One electron on the bare nuclei of C₃H₅NO₃ (SMILES CO/C=C/[N+](=O)[O-])

The 12 nuclei of C₃H₅NO₃ are fixed by this idealized Z-matrix, in bohr and degrees:
C1
O2 C1 2.7
C3 O2 2.6 C1 117
C4 C3 2.55 O2 128 C1 0
N5 C4 2.75 C3 120 O2 180
O6 N5 2.35 C4 116 C3 180
O7 N5 2.35 C4 119 C3 0
H8 C1 2.05 O2 108 C3 180
H9 C1 2.05 O2 111 C3 −60
H10 C1 2.05 O2 111 C3 60
H11 C3 2.05 O2 108 C1 180
H12 C4 2.05 C3 129 O2 0
One nonrelativistic electron in ℝ³ has H = −½Δ − Σ Zᵢ/rᵢ in atomic units. We enclose the deepest levels of this ion, C₃H₅NO₃⁵³⁺.

Bounds are rounded outwards (lower ones down, upper ones up). Percentages come from the printed numbers.

Near a nucleus Z, the other 11 attract by Φ + U₁ + U₂ + …, where the multipole Uₗ has the angular mean square (Mₗrˡ)²/(2l+1), so M₁ is the field. Its 1s level should be near e = −Z²/2 − Φ. Distances are shown rounded, but all sums use them unrounded.
O2: Φ = 6/2.7 + 6/2.6 + 6/4.63 + 7/7.08 + 8/8.95 + 8/7.76 + 1/3.86 + 2×1/3.93 + 1/3.78 + 1/5.46 ≈ 9.955, so e ≈ −41.955. The fields, 0.89 from C3, 0.82 from C1, 0.28 from C4, 0.14 from N5 and 7 more, combine to M₁ = 1.55; M₂ = 0.492 and M₃ = 0.220.
N5: Φ = 6/8.16 + 8/7.08 + 6/4.59 + 6/2.75 + 2×8/2.35 + 1/10.2 + 2×1/8.000 + 1/5.12 + 1/3.98 ≈ 12.958, so e ≈ −37.458. The fields, 1.4 from O6, 1.4 from O7, 0.79 from C4, 0.28 from C3 and 7 more, combine to M₁ = 0.173; M₂ = 0.875 and M₃ = 0.502.
O6: Φ = 6/9.51 + 8/8.95 + 6/6.65 + 6/4.33 + 7/2.35 + 8/4.17 + 1/11.6 + 2×1/9.07 + 1/7.43 + 1/4.52 ≈ 9.373, so e ≈ −41.373. The fields, 1.3 from N5, 0.46 from O7, 0.32 from C4, 0.14 from C3 and 7 more, combine to M₁ = 2.26; M₂ = 0.679 and M₃ = 0.245.
O7: Φ = 6/9.44 + 8/7.76 + 6/5.17 + 6/4.40 + 7/2.35 + 8/4.17 + 1/11.3 + 2×1/9.51 + 1/4.71 + 1/6.09 ≈ 9.765, so e ≈ −41.765. The fields, 1.3 from N5, 0.46 from O6, 0.31 from C4, 0.22 from C3 and 7 more, combine to M₁ = 2.22; M₂ = 0.649 and M₃ = 0.241.

Cutting space into disjoint balls and their exterior, with Neumann conditions, lowers every level. For a nucleus alone in a ball of radius d, the slopes of hydrogen's regular s and p solutions at Zd give floors, in units of Z²: O (d = 0.7) has its first two levels above −0.503×64 and −0.181×64; N (d = 0.8) has its first two levels above −0.503×49 and −0.181×49; C (d = 0.7) has no level under −0.522×36; H (d = 0.6) has no level under −2.557. In C4's ball the others attract by at most Σ Z/(distance − 0.7) ≈ 6/4.71 + 8/3.93 + 6/1.85 + 7/2.05 + 8/3.63 + 8/3.70 + 1/6.72 + 2×1/4.66 + 1/3.37 + 1/1.35, which rounds up to 16.0. The exterior's potential is harmonic, so it is lowest on some ball's surface. For each ball, here are that attraction, the floors under its first two levels, and the floor under the potential on its surface.
ball | others | first | second | surface
C1 | 12.3 | −31.1 | – | −20.9
O2 | 12.4 | −44.6 | −24.0 | −23.9
C3 | 15.7 | −34.5 | – | −24.3
C4 | 16.0 | −34.8 | – | −24.6
N5 | 18.1 | −42.8 | −27.0 | −26.9
O6 | 11.7 | −43.9 | −23.3 | −23.2
O7 | 12.1 | −44.3 | −23.7 | −23.6
H12 (the worst H) | 15.2 | −17.8 | – | −16.9
So at most 4 levels lie under ρ = −34.8, set by C4's first level, and the ground energy is at least −44.6, against −1458 for the united atom. The balls tried give no ρ a full hartree above the 1s levels of C, so those aren't enclosed.

With that count, Temple's lower bound lies about σ²/(−34.8 − e) under the energy of a trial function with variance σ². A plain 1s has σ² ≈ M₁²/Z² + 9M₂²/2Z⁴ + 45M₃²/Z⁶. The factor 1 + Σ Uₗ(1/(lZ²) + r/((l+1)Z)), over l ≤ L, cancels those multipoles and gains about 9M₁²/4Z⁴ + 15M₂²/2Z⁶ + 525M₃²/8Z⁸.
O2: σ² ≈ 1.55²/64 + 0.492²/910 + 0.220²/5825 ≈ 0.038, and with every remainder bounded it is at most 0.038, costing 0.038/7.16 = 0.0053. Polarizing gains 0.0013 + 6.9×10⁻⁶ + 1.9×10⁻⁷, and leaves σ² ≤ 0.00030, 2.4×10⁻⁵, 1.4×10⁻⁵ for L = 1, 2, 3.
N5: σ² ≈ 0.173²/49 + 0.875²/534 + 0.502²/2614 ≈ 0.0021, and with every remainder bounded it is at most 0.0022, costing 0.0022/2.66 = 0.00083. Polarizing gains 2.8×10⁻⁵ + 4.9×10⁻⁵ + 2.9×10⁻⁶, and leaves σ² ≤ 0.0016, 0.00012, 5.7×10⁻⁶ for L = 1, 2, 3.
O6: σ² ≈ 2.26²/64 + 0.679²/910 + 0.245²/5825 ≈ 0.080, and with every remainder bounded it is at most 0.081, costing 0.081/6.57 = 0.012. Polarizing gains 0.0028 + 1.3×10⁻⁵ + 2.3×10⁻⁷, and leaves σ² ≤ 0.00081, 8.0×10⁻⁵, 6.4×10⁻⁵ for L = 1, 2, 3.
O7: σ² ≈ 2.22²/64 + 0.649²/910 + 0.241²/5825 ≈ 0.077, and with every remainder bounded it is at most 0.078, costing 0.078/6.97 = 0.011. Polarizing gains 0.0027 + 1.2×10⁻⁵ + 2.3×10⁻⁷, and leaves σ² ≤ 0.00074, 7.5×10⁻⁵, 6.0×10⁻⁵ for L = 1, 2, 3.

Lehmann's method treats the 4 functions together: if (H−λ)(H−ρ) is negative on the span of m of them, m levels lie between λ and ρ. Terms between sites are bounded by Cauchy–Schwarz. This and Ritz's upper bounds take 0.5 s of interval arithmetic. The table has each level's enclosure without polarization, its widths before rounding as L grows, and the best enclosure.
level | near | L=0 | widths at L=1, 2, 3 | best | width/Φ
1 | O2 | [−41.9605, −41.9551] | 4×10⁻⁵, 3×10⁻⁶, 2×10⁻⁶ | [−41.956512, −41.956510] | 2×10⁻⁵%
2 | O7 | [−41.777, −41.765] | 0.0001, 1×10⁻⁵, 7×10⁻⁶ | [−41.767768, −41.767760] | 8×10⁻⁵%
3 | O6 | [−41.386, −41.373] | 0.0001, 1×10⁻⁵, 8×10⁻⁶ | [−41.376184, −41.376175] | 0.0001%
4 | N5 | [−37.45869, −37.45785] | 0.0006, 4×10⁻⁵, 2×10⁻⁶ | [−37.457939, −37.457935] | 3×10⁻⁵%

The O levels spread over at least 0.580, from O2 up to O6. To more digits O6's e is in [−41.3733467, −41.3733466], so level 3 lies between 0.00282 and 0.00284 below it. The balls' −44.6 was 6.3% too low.